Three lower bounds compared for a three-term power-law potential in three dimensions

A particle in three dimensions has H = −∇² + V with V = r³ − 6/r + 2/r² (ħ²/2m = 1). E₀ is its lowest energy. Bound E₀ by a solvable potential, by a factorization and by Temple's inequality.

Bounds are rounded outwards (lower ones down, upper ones up), and energy variances are rounded up. Gaps, percentages and ratios of misses come from the rounded numbers as printed.

The ground state has no node, so work among radial states. Here ∇²ψ = ψ″ + 2ψ′/r, with weight r².

The isotonic potential V₀ = 289r²/100 + 4/(9r²) has levels eₙ = (17/10)(4n + 11/3). Since
  r²(V − V₀ + 4088/625) = r⁵ − 289r⁴/100 + 4088r²/625 − 6r + 14/9 = (r − 3/5)²[r(r − 3/2)² + (131/100)(r − 9/5)² + 39r/500 + 49/1250] + 7571/562500 ≥ 0
min–max gives E₀ ≥ 187/30 − 4088/625 = −1153/3750.

For real W(r), integrating ‖ψ′ + Wψ‖² by parts gives H = A†A + U, with A = d/dr + W and U = V + div W − W², where div W = W′ + 2W/r (it is enough to treat ψ that vanish near r = 0). As A†A ≥ 0, E₀ ≥ inf U, and a number lies under U if the difference can be written with no negative term. With W = kr + b + a/r, U = r³ − k²r² − 2bkr − 2ak − b² + 3k + (−2ab + 2b − 6)/r + (−a² + a + 2)/r², and inf U is largest near a = −0.782, b = 0.784 and k = 1.28. For W = 32r/25 + 19/25 − 19/(25r),
  div W = 96/25 + 38/(25r) − 19/(25r²) and W² = 1024r²/625 + 1216r/625 − 171/125 − 722/(625r) + 361/(625r²)
  U = r³ − 1024r²/625 − 1216r/625 + 651/125 − 2078/(625r) + 414/(625r²)
  r²(U + 1/12) = r⁵ − 1024r⁴/625 − 1216r³/625 + 7937r²/1500 − 2078r/625 + 414/625 = (r − 1/2)²[(r − 5/4)²(r + 1077/1250) + (r − 897/800)² + 5177/384000] + 19r/30000 + 49/6000 ≥ 0
so E₀ ≥ −1/12 > −0.09.

Let E₁ be the next level in this sector. The isotonic potential V₀ = 25r²/9 + 4/(9r²) has levels eₙ = (5/3)(4n + 11/3). Since
  r²(V − V₀ + 13/2) = r⁵ − 25r⁴/9 + 13r²/2 − 6r + 14/9 = (r − 3/5)²[r(r − 2)² + (109/45)(r − 4/3)² + 238r/1215 + 2/135] + 61r³/6075 + 209r²/6750 ≥ 0
min–max gives E₁ ≥ 115/9 − 13/2 = 113/18 > 6. If E₁ ≥ ρ, then (H − E₀)(H − ρ) ≥ 0, so a state of mean energy η < ρ and variance σ² gives Temple's bounds η − σ²/(ρ − η) ≤ E₀ ≤ η.

For ψ = (1 + 2r)φ with φ = r e^(−3r), Hψ = (2r⁴ + r³ − 18r + 15 − 2/r)φ. Averaging over the normalized φ², ⟨rⁿ⁺¹⟩/⟨rⁿ⟩ = (n + 5)/6, so ⟨1/r²⟩ = 3, ⟨1/r⟩ = 3/2, ⟨r⟩ = 5/6, ⟨r²⟩ = 5/6, ⟨r³⟩ = 35/36, ⟨r⁴⟩ = 35/27, ⟨r⁵⟩ = 35/18, ⟨r⁶⟩ = 175/54, ⟨r⁷⟩ = 1925/324 and ⟨r⁸⟩ = 1925/162. Then
  ‖ψ‖² = ⟨4r² + 4r + 1⟩ = 10/3 + 10/3 + 1 = 23/3
  (ψ, Hψ) = ⟨4r⁵ + 4r⁴ + r³ − 36r² + 12r + 11 − 2/r⟩ = 70/9 + 140/27 + 35/36 − 30 + 10 + 11 − 3 = 209/108
  ‖Hψ‖² = ⟨4r⁸ + 4r⁷ + r⁶ − 72r⁵ + 24r⁴ + 22r³ + 320r² − 540r + 297 − 60/r + 4/r²⟩ = 3850/81 + 1925/81 + 175/54 − 140 + 280/9 + 385/18 + 800/3 − 450 + 297 − 90 + 12 = 613/27
so η = (209/108)/(23/3) = 209/828 and σ² = (613/27)/(23/3) − (209/828)² < 2.9. Thus E₀ ≥ 209/828 − 2.9/(6 − 209/828) > −0.26.

So −0.09 ≤ E₀ ≤ 0.26, a gap of 8.1% of the zero-point energy (4.30). Numerically (uncertified) E₀ ≈ 0.066. On the same scale the lower bounds −0.31, −0.09 and −0.26 miss it by 8.7%, 3.6% and 7.6%, and the upper by 4.5%. Here the factorization comes 0.326/0.156 ≈ 2.1 times closer than Temple's inequality.